A renormalized lower bound for a spin-½ chain with YXY and XZ terms

Each site n ∈ ℤ has a spin ½, with Pauli matrices Xₙ, Yₙ, Zₙ, and

H = Σₙ [YₙXₙ₊₁Yₙ₊₂ + 1.5 XₙZₙ₊₁].

Bound the ground-state energy per site, e, by consistent marginals that a matrix-product tensor compresses.

Bounds are rounded outwards (lower ones down, upper ones up). Gaps come from the printed numbers.

Take the matrix-product state with A(↑) = [[3, −4], [4, −2]] and A(↓) = [[7, 2], [−2, −1]]. On the entries 11, 12, 22 of a symmetric M, its transfer map M → ΣAMAᵀ is [[58, 4, 20], [−2, −33, 6], [20, −12, 5]], with leading eigenvalue 64.70. Contracting with the left and right fixed points [[0.749, −0.0001], [−0.0001, 0.251]] and [[0.749, 0.0001], [0.0001, 0.251]] (shown rounded) gives ⟨YₙXₙ₊₁Yₙ₊₂⟩ = −0.214909 and ⟨XₙZₙ₊₁⟩ = −0.601461, so e ≤ −1.1170, allowing for the rounding of these means. Bond dimension χ = 48 gives e ≤ −1.3497. The best product state found has −0.7812, which puts the correlation energy at about 0.5685. Gaps to −1.3497, in brackets below, are fractions of that.

Minimizing the energy over density matrices of a window whose left and right marginals agree gives e ≥ −1.768 on 3 sites (74%), −1.458 on 4 (19%), −1.412 on 5 (11%), −1.377 on 6 (4.8%) and −1.364 on 7 (2.5%), the last in 2 s.

Beyond six sites, keep only ω = (1⊗W⊗1)ρ(1⊗W⊗1)ᵀ, of side 4χ², where W sends the inner spins to the product of their matrices: ↑↑ → [[−7, −4], [4, −12]], ↑↓ → [[29, 10], [32, 10]], ↓↑ → [[29, −32], [−10, 10]], ↓↓ → [[45, 12], [−12, −3]], and so on. If R and L multiply in one more spin's matrix on the right and on the left, the next length's ω′ ⪰ 0 has tr_right ω′ = (1⊗R)ω(1⊗R)ᵀ and tr_left ω′ = (L⊗1)ω(L⊗1)ᵀ. The true state meets all these conditions whatever the tensor, so each entry below is a lower bound on e. A column ends when it stalls, closes the gap or grows costly.

sites | side of ρ | the tensor above | a χ = 3 tensor with energy −1.218 | a χ = 4 tensor with energy −1.244
8 | 256 | −1.376 (4.6%), 0.1 s | −1.367 (3.0%), 0.4 s | −1.361 (2.0%), 3 s
12 | 4096 | −1.376 (4.6%), 0.2 s | −1.366 (2.9%), 1 s | −1.3560 (1.1%), 8 s
16 | 65536 | not run | −1.366 (2.9%), 2 s | −1.3557 (1.1%), 15 s
24 | 2²⁴ | not run | not run | −1.3557 (1.1%), 32 s

Compression leaves a gap of 0.0060 at best in this table, 2.4 times smaller than the 0.0143 of seven full sites. A random χ = 2 tensor gives −1.376 (4.6%) on 12 sites. Altogether −1.3557 ≤ e ≤ −1.3497. The lower bound comes from the table's entry for 24 sites and χ = 4, and the upper from the state with χ = 48, by separate certificates that are not printed.

uncertified mean | optimum on 24 sites, χ = 4 | a trial state of large χ
YₙXₙ₊₁Yₙ₊₂ | −0.6854 | −0.7013
XₙZₙ₊₁ | −0.4468 | −0.4322